Quantum Max Cut on a graph with 6 vertices and 9 edges, with weights

On 6 qubits, hᵢⱼ = (1 − SWAPᵢⱼ)/2 projects on a singlet. Bound the top eigenvalue λ of Σ w hᵢⱼ over the 9 edges:
w = 3 on 2–3
w = 2 on 1–2, 2–6, 3–4, 4–5, 5–6
w = 1 on 1–5, 3–5, 4–6

Bounds are rounded outwards (lower ones down, upper ones up). Percentages come from the printed bounds, and the share of λ that the matching achieves is rounded down.

Any state's score bounds λ from below. A maximum cut, {1,3,6} | {2,4,5}, misses 4–5, and scores 14/2 as a product state. Singlets on the matching 1–2, 3–4, 5–6 leave 1/4 on the other edges, and score 6 + 10/4 = 8.5.

From above, a star of d edges has Σh ≤ (d+1)/2, so the positive parts of 2⟨h⟩ − 1 form a fractional matching. Its dual, yᵢ + yⱼ ≥ w with y = 2 on {2}, 3/2 on {3,5} and 1/2 on {4,6} (0 elsewhere), gives λ ≤ (16 + 6)/2 = 11.

Squares of Hermitian operators are nonnegative, and expand by h² = h and {hᵢⱼ, hᵢₖ} = (hᵢⱼ + hᵢₖ − hⱼₖ)/2.
  (2 − (h₁₂ + h₂₃ + h₂₆))² = 4 − 2(h₁₂ + h₂₃ + h₂₆) − 0.5(h₁₃ + h₁₆ + h₃₆), weight 6
  (3 − 2(h₂₃ + h₃₄))² = 9 − 6(h₂₃ + h₃₄) − 2h₂₄, weight 1
  (3 − 2(h₁₅ + h₅₆))² = 9 − 6(h₁₅ + h₅₆) − 2h₁₆, weight 1
  (3 − 2(h₃₄ + h₃₅ + h₄₅))² = 9 − 6(h₃₄ + h₃₅ + h₄₅), weight 1
  (3 − 2(h₄₅ + h₄₆ + h₅₆))² = 9 − 6(h₄₅ + h₄₆ + h₅₆), weight 1
The weighted sum is ≥ 0, with constant 6×4 + 9 + 9 + 9 + 9 = 60. Dropping non-edges, each coefficient of −h should reach 6w:
  1–2: 6×2 = 12
  1–5: 6
  2–3: 6×2 + 6 = 18
  2–6: 6×2 = 12
  3–4: 2×6 = 12
  3–5: 6
  4–5: 2×6 = 12
  4–6: 6
  5–6: 2×6 = 12
So λ ≤ 60/6 = 10.

Diagonalization certifies 9.59912 ≤ λ ≤ 9.59913. Measured from the lower end, the stars are 15% off and these squares 4.2%. At level k of a hierarchy, a semidefinite program finds the best sum of squares of degree-k polynomials in Paulis or swaps:
  Pauli level 1 (15 moments): λ ≤ 13.1506, 37% off
  swap level 1 (60 moments): λ ≤ 9.59914, <0.001% off
  Pauli level 2 (60 moments): λ ≤ 9.59914, <0.001% off
  swap level 2 (75 moments, 0.2 s): λ ≤ 9.59913, <0.001% off

Total spin 3 scores 0. For each lower total spin S, the top eigenvalue, and its bound from swap level 1 with ⟨hS²⟩ = S(S+1)⟨h⟩ imposed:
  S = 2, irrep [5,1], dimension 6 − 1 = 5: 5.446; bound 5.447
  S = 1, irrep [4,2], dimension 15 − 6 = 9: 8.763; bound 8.782
  S = 0, irrep [3,3], dimension 20 − 15 = 5: 9.599; bound 9.600
Only S = 0 has a bound reaching λ.

By the printed squares alone, the matching achieves 8.5/10 ≥ 85.0% of λ.